Gap of an XYZ ferromagnet at its factorizing field on the cubic lattice with a site on every edge

Spins ½ sit on the cubic lattice with a site on every edge (each corner site has 6 neighbours; each edge site has 2 neighbours). H sums a term h over the bonds: P + 3Q, where P projects on |↑↑⟩ − 3|↓↓⟩ and Q on the singlet. Bound the least nonzero level Δ in the limit of large tori.

All bounds are rounded outwards (lower ones down, upper ones up). The percentage width comes from the printed bounds.

In Pauli matrices, h = 1 − (9/10)XX′ − (3/5)YY′ − (1/2)ZZ′ − (1/5)(Z + Z′). The two uniform products of |↑⟩ ± (√3/3)|↓⟩ have zero energy, and overlap by 1/2 per site.

Upper bounds. Call one ground state's spin 0 and the orthogonal spin 1. Then h gives 01 the energy 9/5 and 11 the energy 2/5, with amplitude −6/5 for 01 ↔ 10 and −√3/5 for 01 ↔ 11. Waves of a few flips become orthogonal to both ground states on large tori. One flip spread evenly over all sites costs 3 × 3/5 = 9/5. The normalized uniform waves of one flip on corner sites, one flip on edge sites and two on bonds have the matrix [[54/5,−12√3/5,−3√2/5], [−12√3/5,18/5,−√6/5], [−3√2/5,−√6/5,56/5]], whose lowest level gives Δ ≤ 1.64. The best one-flip Bloch wave found gives Δ ≤ 1.71. Bloch waves of all configurations within 1, 2, 3 moves of one flip (10, 46, 206 per cell, 0.07 s) give 1.64, 1.61, 1.60, and 97.4% of the best one's weight is on single flips. Allowing up to 4 moves gains nothing in the first 3 digits.

Lower bounds come from H² ≥ γH. In H², products of disjoint bonds are ≥ 0, and adjacent ones obey {h,h′} ≥ −c(h + h′), with c set by the worse parity sector of three spins:
on ↓↑↑, ↑↓↑, ↑↑↓, ↓↓↓: h + h′ = [[16,−15,0,−3], [−15,30,−15,0], [0,−15,16,−3], [−3,0,−3,18]]/10, {h,h′} = [[15,−120,117,−36], [−120,225,−120,45], [117,−120,15,−36], [−36,45,−36,81]]/50, c = 51/40
Also h ≤ h² ≤ 3h. So each bond is left with γ = 1 − 6 × 1.275 ≈ −6.7, which proves nothing.

Knabe's argument squares the star of bonds at each site, which counts each adjacent pair once and each h² twice. The star of 6 at corner sites has gap ≥ 0.721 and the star of 2 at edge sites has gap (14 − √106)/5 ≥ 0.74. Then each bond is left with γ = 0.721 + 0.74 − 3 ≈ −1.5, which proves nothing.
The octagons of bonds have gap ≥ 0.767. Square each instead, with weight 1/4 so that no product is overcounted, correct the count of h², and pay c for the adjacent pairs left over. Then each bond is left with γ = 1 × 0.767 − 4 × 1.275 ≈ −4.3, which proves nothing.

A semidefinite program instead splits H² − γH, sharing out its nearby products and each P and Q among clusters so that every cluster's operator is ≥ 0:
clusters added | shapes so far | unknown weights | Δ ≥ | seconds
three connected sites | 2 | 4 | fails (≈ −4.8) | 0.01
a site with its neighbours and all their mutual bonds | 3 | 7 | 0.262 | 0.08
loops of 8 sites | 4 | 15 | 0.681 | 0.5
all connected sets of 4 | 6 | 27 | 0.681 | 0.6
all connected sets of 5 | 12 | 72 | 0.891 | 0.7
Without the products of disjoint bonds, the last row would give 0.277.

So 0.891 ≤ Δ ≤ 1.60, a width of 44% of the upper bound.